Free energy of the spin-½ XXZ model on the medial bow-tie lattice at T = 6

The infinite medial bow-tie lattice has sites A to E in each cell (x,y). The bonds are A–B, A–C, A–D(0,−1), A–E(0,−1), B–C, B–C(−1,0), B–D, C–E, D–E, D–E(−1,0) and their translates, where a bare letter means cell 0. Each site has Pauli matrices X, Y, Z, and H is the sum of −XᵢXⱼ − YᵢYⱼ − 3 ZᵢZⱼ over bonds. Bound f = −T ln tr e^(−H/T) per site.

Bounds are rounded outwards (lower ones down, upper ones up). Gaps and their scale Δ come from the printed numbers, and Δ is rounded up.

Cover the lattice with copies of a tile of N sites. The product of their Gibbs states gives Nf ≤ −T ln tr e^(−H_tile/T) + ⟨cut bonds⟩ (Gibbs–Bogoliubov). For a lower bound, put bonds related by H's symmetries in one class, and divide each coupling in the tile by the share of its class that the tiles keep. H is then the mean of that tiling's symmetric images, and as f is concave in H, Nf is at least the scaled tile's free energy.

The tile 1 = A, 2 = B, 3 = C, 4 = D, 5 = E has these levels, with Sᶻ = ΣZᵢ/2.
Sᶻ = ±1/2: −6.572, −3.771, −1.607, −0.594, 1.539, 5.004, 6.253, 8.117, 12.938, 14.693
Sᶻ = ±3/2: on ↑↑↑↑↓, ↑↑↑↓↑, ↑↑↓↑↑, ↑↓↑↑↑, ↓↑↑↑↑, [−6, −2, −2, 0, 0; −2, −6, 0, −2, 0; −2, 0, 0, −2, −2; 0, −2, −2, 0, −2; 0, 0, −2, −2, −6] gives −8.946, −6.925, −1 − √13, −0.129, −1 + √13
Sᶻ = ±5/2: −18
With them unrounded, the trace is 2e^(3) + 2e^(1.49) + 2e^(1.15) + 2e^(1.10) + 2e^(0.77) + … ≈ 81.64, and the cut bonds average zero, so f ≤ −5.2827. It lacks a class of bond, and so gives no lower bound.

These are the bounds from the most compact tiles found, with times that leave out that search.
N | bonds kept | f ≥ | f ≤ | time
5 | 6 of 10 | – | −5.2827 | <0.01 s
10 | 14 of 20 | −6.8496 | −5.4682 | 0.1 s

Now order the sites by y, then x, then letter. Give each a shield, a few earlier sites, and let h be its bonds to earlier sites. By strong subadditivity, f is at least the mean over sites of ⟨h⟩ − T[S(site and shield) − S(shield)]. Each term alone is at least −T ln λmax(R), where R is e^(−h/T) traced over the site.
A has the earlier neighbours E(0,−1), D(0,−1), and R has eigenvalues 2.000, 2.166, 3.146 (×2). Its shield then grows by C(−1,0), E(−1,0), D(1,−1).
B has the earlier neighbours A, C(−1,0), and R has eigenvalues 2.000, 2.166, 3.146 (×2). Its shield then grows by E(−1,0), D(1,−1), E(1,−1).
C has the earlier neighbours B, A, and R has eigenvalues 2.000, 2.166, 3.146 (×2). Its shield then grows by D(1,−1), E(1,−1), E(−1,0).
D has the earlier neighbours B, E(−1,0), and R has eigenvalues 2.000, 2.166, 3.146 (×2). Its shield then grows by C, D(−1,0), D(1,−1).
E has the earlier neighbours D, C, and R has eigenvalues 2.000, 2.166, 3.146 (×2). Its shield then grows by D(1,−1), E(1,−1), D(−1,0).
So −(6/5) ln(3.146 × 3.146 × 3.146 × 3.146 × 3.146) gives f ≥ −6.88. The Markov entropy decomposition instead minimizes that mean over density matrices that agree wherever their images under H's symmetries overlap, with shields grown to k sites. Its gap to the best tiling's f ≤ −5.4682 is given relative to Δ = 2.15, the most that the best lower bound lets f lie below −T ln 2.
k | unknown averages | f ≥ | gap/Δ | time
2 | 14 | −6.6575 | 55% | 0.2 s
3 | 70 | −6.4344 | 45% | 0.3 s
4 | 291 | −6.3561 | 41% | 0.8 s
5 | 1212 | −6.3073 | 39% | 9 s

These are some uncertified averages in the density matrices that attain those bounds.
average | k = 2 | k = 3 | k = 5
⟨XX⟩ on A, B | 0.038 | 0.031 | 0.037
⟨ZZ⟩ on A, B | 0.742 | 0.767 | 0.771
⟨XX⟩ on B, C | 0.031 | 0.026 | 0.033
⟨ZZ⟩ on B, C | 0.748 | 0.771 | 0.781
⟨XX⟩ on B, C(−1,0) | 0.028 | 0.033 | 0.031
⟨ZZ⟩ on B, C(−1,0) | 0.747 | 0.743 | 0.748
⟨XX⟩ on B, D | 0.026 | 0.042 | 0.037
⟨ZZ⟩ on B, D | 0.748 | 0.728 | 0.752
⟨ZZ⟩ on A, C(−1,0) | 0.977 | 0.765 | 0.714

With translations as the only lattice symmetry, k = 3 gives −6.4684. For comparison, the high-temperature series −T ln 2 − 11T⁻¹ − (28/5)T⁻² + (739/30)T⁻³ is no bound. It is set beside the bounds on f here.
T | k = 3 ≥ | tiles ≤ | series
24 | −17.119 | −16.958 | −17.102
12 | −9.358 | −8.968 | −9.259
6 | −6.435 | −5.468 | −6.034
3 | −6.009 | −4.462 | −5.456
3/2 | −6.001 | −4.304 | −3.563